Barta's bound for the XY model on a Möbius ladder with 5 rungs

For 10 spins 1/2, H = Σ (SᵢˣSⱼˣ + SᵢʸSⱼʸ) over 15 bonds: 1–2, 1–6, 1–10, 2–3, 2–7, 3–4, 3–8, 4–5, 4–9, 5–6, 5–10, 6–7, 7–8, 8–9, 9–10. Bound the lowest energy E with total Sᶻ = 0, and the step from E to the lowest energy with Sᶻ = 1.

Bounds are rounded outwards (lower ones down, upper ones up) unless marked “about”. Errors and the step's range come from the printed bounds.

Rotating the sublattice {1,3,5,7,9} by π about z (Marshall) makes every exchange element −1/2, so E ≥ min Hψ/ψ for any ψ > 0 on the 252 configurations with 5 spins down. If a counts antiparallel bonds, ψ = 1 has Hψ/ψ = −0.5a. As a is at most 15 and averages 15×2×5×5/(10×9) = 25/3, −7.5 ≤ E ≤ −4.166.

Take ψ = tᵃ with t = 1.15. Exchanging an antiparallel bond's spins adds −½t^(the change in a) to the diagonal energy. The worst configuration at each a:
a | configurations | down spins of the worst | Hψ/ψ
15 | 2 | {1,3,5,7,9} | −½(15t⁻⁴) ≥ −4.289
11 | 40 | {1,2,4,5,8} | −½(6 + 4t⁻² + t⁻⁴) ≥ −4.799
9 | 100 | {1,3,4,6,8} | −½(2t² + 7) ≥ −4.823
7 | 90 | {1…5} | −½(3t⁴ + 4) ≥ −4.624
5 | 20 | {1,2,3,6,7} | −½(2t⁴ + 2t² + 1) ≥ −3.572
So E ≥ −4.823. Raising t worsens the row a = 9, and lowering it a = 11. Numerically, those values of a hold 41% and 34% of the true state's weight.

For comparison, a star of d bonds with Sᶻ = m has its lowest level at −Δ/4 − ½√((d+1)²/4 + (Δ² − 1)m²) if |m| ≤ (d − 1)/2, where Δ = 0 is the zz coupling. Its polarized states, at Δd/4, lie higher. H is the sum of the stars of 3 bonds around {1,3,5,7,9}, with the minima −4/4, so E ≥ −5×1 = −5.

The eigenvector certifies −4.46645 ≤ E ≤ −4.46644. Barta's and Rayleigh's bounds, each optimized, with parameters counted after symmetry and errors relative to that upper end:
  tᵃ (1 parameter): −4.814 (7.8%) and −4.432 (0.77%)
  a factor per bond (2 parameters): −4.793 (7.3%) and −4.432 (0.77%)
  + pairs at distance 2 (4 parameters): −4.558 (2.0%) and −4.4616 (0.11%)
  + all pairs (4 parameters): −4.558 (2.0%) and −4.4616 (0.11%)
Rayleigh's best t is about 1.167, and at its unrounded value Barta's bound is about −4.86.

With 4 spins down, such functions give [−4.327, −4.2568]. So by them alone the step lies between −4.327 + 4.4616 = 0.1346 and −4.2568 + 4.558 = 0.3012. That sector's eigenvector certifies [−4.25803, −4.25802], and the two eigenvectors narrow the difference to [0.20841, 0.20843].